Four pairs in 8 uncorrelated levels, with a coupling of finite range in energy

A grain has 8 twofold levels at ε₁, …, ε₈ = 0, 0.3, 1, 4.8, 5.1, 5.6, 6.4, 7. With b_i† creating a pair in level i and n_i = b_i†b_i = 0 or 1, H = Σ 2ε_i n_i − Σ G_ij b_i†b_j, where G_ij = 0.4 for |i − j| ≤ 3 and 0 beyond. Bound the lowest energy E of 8 electrons that are all paired (70 states).

Bounds are rounded outwards (lower ones down, upper ones up). Gaps come from the printed numbers.

The best single filling of four levels gives E ≤ 12.2 − 1.6 = 10.6. Second-order perturbation theory lowers that by 0.4²/0.6 + 0.4²/1.6 + 0.4²/3.2 + 0.4²/8.2 + … (6 terms) ≈ 0.470, to 10.130, which the bounds below show to be over E. ⟨H⟩ is linear in the positive matrix P_ij = ⟨b_i†b_j⟩ of trace 4, and a single pair's energies are ≥ −0.78, 0.35, 1.70, 8.79, …, so E ≥ 4·(−0.78) = −3.12. Yang's cap of 4·5/8 = 5/2 on P's eigenvalues gives E ≥ (5/2)·(−0.78) + (3/2)·0.35 ≥ −1.43.

Projected BCS gives E ≤ 10.0053 and diagonalization gives E ≤ 9.9964, a gain of 0.6036 on the single filling, and gaps are shares of that. Minimizing ⟨H⟩ under more and more conditions that every state obeys (⪰ 0 marks a Gram matrix) gives lower bounds:
(1) P ⪰ 0, ⟨n_i⟩ ≤ 1 and Σ⟨n_i⟩ = 4 (36 moments, 6 s): E ≥ 4.7600, gap 868%. This optimum has |P(1,2)| = 1.00, above √((1 − ⟨n₁⟩)(1 − ⟨n₂⟩)) = √((1 − 1.00)(1 − 1.00)), which (2) forbids.
(2) Holes, ⟨b_i b_j†⟩ ⪰ 0 (36 moments, 30 ms): E ≥ 9.9817, gap 2.4%.
(3) Positive density matrices for all 28 sets of two levels (64 moments, 80 ms): E ≥ 9.9817, no gain to these digits.
(4) ⟨n_i n_j⟩ ⪰ 0 and Σ_j ⟨n_i n_j⟩ = 4⟨n_i⟩ (64 moments, 80 ms): E ≥ 9.9936, gap 0.46%.
(5) The 16 matrices ⟨m b_i†b_j + (1 − m) b_j b_i†⟩ ⪰ 0, with m = n_k or 1 − n_k and i, j ≠ k (64 moments, 0.1 s): E ≥ 9.9936, no gain to these digits.
(6) Both halves of (5) separately, with Σ_(k≠i,j) ⟨n_k b_i†b_j⟩ = 3 P_ij for i ≠ j (232 moments, 0.2 s): E ≥ 9.9949, gap 0.25%.
At (5), dropping (2) gives 9.9827, (3) gives 9.9817 and (4) gives 9.9866.

Some of the moments at some of these optima (uncertified), beside the trial states':
optimum | (1) | (2) | (4) | projected BCS | diagonalization
⟨n₁⟩ | 1.00 | 1.00 | 1.00 | 1.00 | 1.00
⟨n₂⟩ | 1.00 | 1.00 | 1.00 | 1.00 | 1.00
⟨n₃⟩ | 1.00 | 0.99 | 0.99 | 0.99 | 0.99
⟨n₄⟩ | 0.64 | 0.60 | 0.61 | 0.61 | 0.61
⟨n₅⟩ | 0.26 | 0.27 | 0.27 | 0.27 | 0.27
⟨n₆⟩ | 0.08 | 0.10 | 0.10 | 0.10 | 0.10
⟨n₇⟩ | 0.02 | 0.03 | 0.03 | 0.03 | 0.03
⟨n₈⟩ | 0.003 | 0.01 | 0.01 | 0.01 | 0.01
P(4,1) | 0.80 | 0.02 | 0.02 | 0.02 | 0.02
P(4,3) | 0.80 | 0.06 | 0.05 | 0.05 | 0.05
P(4,5) | 0.41 | 0.40 | 0.39 | 0.40 | 0.39
P(4,6) | 0.22 | 0.24 | 0.24 | 0.24 | 0.24
P(4,8) | 0.05 | 0.06 | 0.06 | 0.06 | 0.06
P's top eigenvalue | 4.00 | 1.15 | 1.12 | 1.12 | 1.12

In all, E is 9.9949 to 9.9964, with the lower bound from step (6), whose own certificate isn't printed. Other sectors are bounded by separate runs of step (6) and of the trial states. A single electron added to level 5 blocks it and brings ε = 5.1, for an energy of 15.4998 to 15.4999, while 4 pairs have 9.9949 to 9.9964 and 5 have 19.7595 to 19.7680. The first minus the mean of the other two, an odd–even difference, is 0.6176 to 0.6227, so an unpaired electron in this level costs energy.